Three strictly correlated electrons in a nanocrystal of 15 cubes

In continuous space, the density ρ is constant on unit cubes, listed with their lowest corners: A (0,1,0) 0.1, B (0,0,1) 0.1, C (0,1,1) 0.3, D (0,2,1) 0.3, E (1,2,1) 0.3, F (1,3,1) 0.1, G (0,0,2) 0.2, H (2,0,2) 0.1, J (0,1,2) 0.4, K (1,1,2) 0.3, L (2,1,2) 0.1, M (0,2,2) 0.3, P (0,3,2) 0.1, Q (0,1,3) 0.2, R (0,2,3) 0.1. Pairs at distance d repel with w = 1/d. V is the least mean repulsion of any plan, a joint distribution of the 3 positions with density ρ.

Bounds on V are rounded outwards (lower ones down, upper ones up). Gaps come from the printed numbers.

With ∫rρ = (2.6, 5.5, 6.5) and ∫r²ρ = 31.60, the mean d² of a pair is at most (31.60 − 79.26/3) = 5.18, which would need a fixed centre of mass. As w is falling and convex in d², V ≥ 1.318.

A plan on cell centres becomes a continuous one, with the same distances, when all particles slide together across their cells. This one gives V ≤ 1.629:
probability | cells | d² | repulsion, rounded
0.1 | AJP | 4, 8, 4 | 0.5000 + 0.3536 + 0.5000 = 1.3536
0.1 | BKM | 3, 5, 2 | 0.5774 + 0.4472 + 0.7071 = 1.7317
0.1 | CEQ | 2, 4, 6 | 0.7071 + 0.5000 + 0.4082 = 1.6153
0.1 | CFQ | 5, 4, 9 | 0.4472 + 0.5000 + 0.3333 = 1.2805
0.1 | CKM | 2, 2, 2 | 0.7071 + 0.7071 + 0.7071 = 2.1213
0.1 | DGK | 5, 3, 2 | 0.4472 + 0.5774 + 0.7071 = 1.7317
0.1 | DHJ | 9, 2, 5 | 0.3333 + 0.7071 + 0.4472 = 1.4876
0.1 | DJL | 2, 6, 4 | 0.7071 + 0.4082 + 0.5000 = 1.6153
0.1 | EGM | 6, 2, 4 | 0.4082 + 0.7071 + 0.5000 = 1.6153
0.1 | EJR | 3, 5, 2 | 0.5774 + 0.4472 + 0.7071 = 1.7317

For a lower bound, take any plan and round each coordinate up or down at random, independently and without bias, to a mesh of spacing h. That adds a variance of h²/6 on average, so if w″ ≤ κ the repulsion rises by at most κh²/6 for each pair and axis, or 3κh²/2 in all. Lowering 1/d to (3c² − d²)/(2c³) for d < c makes κ = 2/c³. Whatever the plan, each cell's weight goes equally to its corners, giving node occupations m. So for any potential u on the nodes, the rounded plan costs at least the mesh bound, Σmu + min(repulsion − Σu), minimized over all their configurations. For h = 1 and c = 2.4, with an optimal u rounded:
y = 1, z = 0, x = 0, 1: m = 0.0125, 0.0125; u = 0.108, 0.146
y = 2, z = 0, x = 0, 1: m = 0.0125, 0.0125; u = 0.146, 0.18
y = 0, z = 1, x = 0, 1: m = 0.0125, 0.0125; u = 0.14, 0.185
y = 1, z = 1, x = 0, 1: m = 0.0625, 0.0625; u = 0.315, 0.37
y = 2, z = 1, x = 0, 1, 2: m = 0.0875, 0.125, 0.0375; u = 0.368, 0.424, 0.299
y = 3, z = 1, x = 0, 1, 2: m = 0.0375, 0.0875, 0.05; u = 0.242, 0.299, 0.204
y = 4, z = 1, x = 1, 2: m = 0.0125, 0.0125; u = 0.113, 0.054
y = 0, z = 2, x = 0, 1, 2, 3: m = 0.0375, 0.0375, 0.0125, 0.0125; u = 0.222, 0.278, 0.185, 0.03
y = 1, z = 2, x = 0, 1, 2, 3: m = 0.125, 0.1625, 0.0625, 0.025; u = 0.441, 0.497, 0.37, 0.149
y = 2, z = 2, x = 0, 1, 2, 3: m = 0.1625, 0.2375, 0.0875, 0.0125; u = 0.497, 0.578, 0.426, 0.183
y = 3, z = 2, x = 0, 1, 2: m = 0.0875, 0.1375, 0.05; u = 0.368, 0.424, 0.299
y = 4, z = 2, x = 0, 1, 2: m = 0.0125, 0.025, 0.0125; u = 0.149, 0.183, 0.113
y = 0, z = 3, x = 0, 1, 2, 3: m = 0.025, 0.025, 0.0125, 0.0125; u = 0.171, 0.222, 0.141, 0
y = 1, z = 3, x = 0, 1, 2, 3: m = 0.1, 0.1375, 0.0625, 0.025; u = 0.388, 0.443, 0.316, 0.109
y = 2, z = 3, x = 0, 1, 2, 3: m = 0.125, 0.1625, 0.05, 0.0125; u = 0.441, 0.498, 0.37, 0.149
y = 3, z = 3, x = 0, 1: m = 0.0625, 0.0625; u = 0.315, 0.37
y = 4, z = 3, x = 0, 1: m = 0.0125, 0.0125; u = 0.109, 0.149
y = 1, z = 4, x = 0, 1: m = 0.025, 0.025; u = 0.171, 0.222
y = 2, z = 4, x = 0, 1: m = 0.0375, 0.0375; u = 0.222, 0.278
y = 3, z = 4, x = 0, 1: m = 0.0125, 0.0125; u = 0.141, 0.185
Rounded down, Σmu is 1.1220 and the minimum is 0.1138, with particles at (1, 1, 1), (0, 1, 3) and (1, 3, 3).

Finer meshes, with upper bounds from sliding plans across cells of side h (the best of which stands for V in gap/V), give
h | nodes | c | mesh bound | 3κh²/2, rounded up | V ≥ | V ≤ | gap/V | time
1 | 56 | 2.4 | 1.235 | 0.218 | 1.017 | 1.629 | 41% | 0.06 s
1/2 | 257 | 2 | 1.364 | 0.094 | 1.270 | 1.480 | 14% | 1 s
None of these lower bounds beats the first one, from the moments.

Averages over the finest plan (uncertified):
one electron in | the others' centre | nearest neighbour
A, around (0.5, 1.5, 0.5) | (0.8, 1.9, 2.6) | 2.1
B, around (0.5, 0.5, 1.5) | (0.8, 2.3, 2.4) | 2.0
C, around (0.5, 1.5, 1.5) | (1.0, 2.2, 2.6) | 1.7
D, around (0.5, 2.5, 1.5) | (1.1, 1.3, 2.6) | 1.7
E, around (1.5, 2.5, 1.5) | (0.5, 1.5, 2.6) | 1.8
F, around (1.5, 3.5, 1.5) | (0.7, 1.4, 2.4) | 2.2
G, around (0.5, 0.5, 2.5) | (0.9, 2.2, 2.0) | 1.9
H, around (2.5, 0.5, 2.5) | (0.5, 2.1, 2.0) | 2.4
J, around (0.5, 1.5, 2.5) | (1.2, 2.1, 1.9) | 1.6
K, around (1.5, 1.5, 2.5) | (0.4, 2.1, 2.0) | 1.7
L, around (2.5, 1.5, 2.5) | (0.5, 1.8, 2.2) | 2.2
M, around (0.5, 2.5, 2.5) | (1.0, 1.4, 1.9) | 1.7
P, around (0.5, 3.5, 2.5) | (0.9, 1.3, 2.0) | 2.1
Q, around (0.5, 1.5, 3.5) | (0.9, 2.1, 1.7) | 1.9
R, around (0.5, 2.5, 3.5) | (0.9, 1.6, 1.8) | 2.0